The Neumann gap of a polyomino of 21 squares

· A · · · · B · ·
· C D E F · G · ·
· · H · I · J K L
M N O P Q R S · ·
· · T · · · U · ·

With ∂ψ/∂n = 0 on the boundary of these 21 unit squares, the continuum −∇² has λ₁ = 0. Bound λ₂. Where does the comparison with a graph lose?

Bounds are rounded outwards (lower ones down, upper ones up). Widths come from the printed bounds.

Let m be the mean of ψ on a square. Over adjacent pairs, Σ(m − m′)² ≤ ∫|∇ψ|², and the variance within the squares is at most ∫|∇ψ|²/π². Adding the variances between and within them gives 1/λ₂ ≤ 1/a + 1/π², where a is the gap of the squares' graph Laplacian.

Dropping DH leaves a tree. Join every pair of squares by its path. By Cauchy–Schwarz, 21/a is at most the largest total length of the paths through one link.

link | smaller side | sizes | each side's summed distances to it | total length
QR | BGJKLRSU | 8, 13 | 19, 37 | 8×13 + 13×19 + 8×37 = 647
RS | BGJKLSU | 7, 14 | 12, 50 | 7×14 + 14×12 + 7×50 = 616
IQ | ACDEFI | 6, 15 | 15, 43 | 6×15 + 15×15 + 6×43 = 573
FI | ACDEF | 5, 16 | 10, 58 | 5×16 + 16×10 + 5×58 = 530
PQ | HMNOPT | 6, 15 | 10, 48 | 6×15 + 15×10 + 6×48 = 528
JS | BGJKL | 5, 16 | 6, 65 | 5×16 + 16×6 + 5×65 = 501
OP | HMNOT | 5, 16 | 5, 63 | 5×16 + 16×5 + 5×63 = 475
EF | ACDE | 4, 17 | 6, 74 | 4×17 + 17×6 + 4×74 = 466
DE | ACD | 3, 18 | 3, 91 | 3×18 + 18×3 + 3×91 = 381
CD | AC | 2, 19 | 1, 109 | 2×19 + 19×1 + 2×109 = 275
GJ | BG | 2, 19 | 1, 84 | 2×19 + 19×1 + 2×84 = 225
JK | KL | 2, 19 | 1, 84 | 2×19 + 19×1 + 2×84 = 225
NO | MN | 2, 19 | 1, 81 | 2×19 + 19×1 + 2×81 = 219
AC | A | 1, 20 | 0, 128 | 20 + 128 = 148
BG | B | 1, 20 | 0, 103 | 20 + 103 = 123
KL | L | 1, 20 | 0, 103 | 20 + 103 = 123
MN | M | 1, 20 | 0, 100 | 20 + 100 = 120
HO | H | 1, 20 | 0, 83 | 20 + 83 = 103
OT | T | 1, 20 | 0, 83 | 20 + 83 = 103
SU | U | 1, 20 | 0, 75 | 20 + 75 = 95

So a ≥ 21/647 and λ₂ ≥ 0.0323. The full Laplacian has the diagonal (1, 1, 2, 3, 2, 2, 2, 2, 2, 3, 2, 1, 1, 2, 4, 2, 3, 2, 3, 1, 1). With 0.0564 taken off it, the pivots are 0.944, 0.944, 0.884, 1.81, 1.39, 1.23, 0.884, 1.04, 1.03, 1.81, 1.39, 0.225, 0.944, 0.884, 1.76, 1.38, 0.921, 0.858, 0.309, −3.13, 0.0012. Only T's is negative, so a > 0.0564 and λ₂ ≥ 0.0560. From above, try a bilinear ψ with these corner values:

  · −15 −15   ·   ·   ·  24  24   ·   ·
  · −15 −14 −11  −9  −8  23  23   ·   ·
  · −15 −13 −12  −8  −7  20  20  21  23
−15 −15 −13 −11  −5   0  13  18  22  22
−15 −15 −13 −11  −5   3  11  13   ·   ·
  ·   · −12 −12   ·   ·  13  13   ·   ·

Summed from A to U, ∫|∇ψ|² = (4 + 6 + 16 + 28 + 58 + 12 + 54 + 16 + 220 + 184 + 48 + 10 + 0 + 24 + 24 + 216 + 276 + 688 + 156 + 10 + 16)/6 = 1033/3, ∫ψ² = (7834 + 19884 + 7318 + 5638 + 3628 + 2310 + 16668 + 5410 + 1006 + 11428 + 14784 + 17428 + 8100 + 7068 + 5196 + 2412 + 246 + 1978 + 6882 + 5188 + 5632)/36 = 78019/18 and ∫ψ = −3/2. Without its mean, ψ gives λ₂ ≤ 0.0795. On triangles of diameter h, Crouzeix–Raviart elements with Liu's correction, and conforming linear ones, give these lower and upper bounds:

h | edges | lower | upper | width/upper | time
1 | 147 | 0.0619 | 0.0801 | 23% | 10 ms
1/2 | 546 | 0.0665 | 0.0740 | 10% | 20 ms
1/4 | 2100 | 0.0686 | 0.0716 | 4.2% | 40 ms
1/8 | 8232 | 0.0694 | 0.0707 | 1.8% | 0.3 s (also bounding λ₃ to λ₆)

Test each step on an accurate normalized trial state, of energy 0.07007 (uncertified). Its Σ(m − m′)² is 0.0577, which is 82% of that energy. Its means carry 99.5% of the norm, and their Rayleigh quotient on the graph is 0.0580, against a ≈ 0.0565. The largest jumps in m are 0.13 at QR, 0.11 at RS, 0.085 at PQ and 0.070 at JS.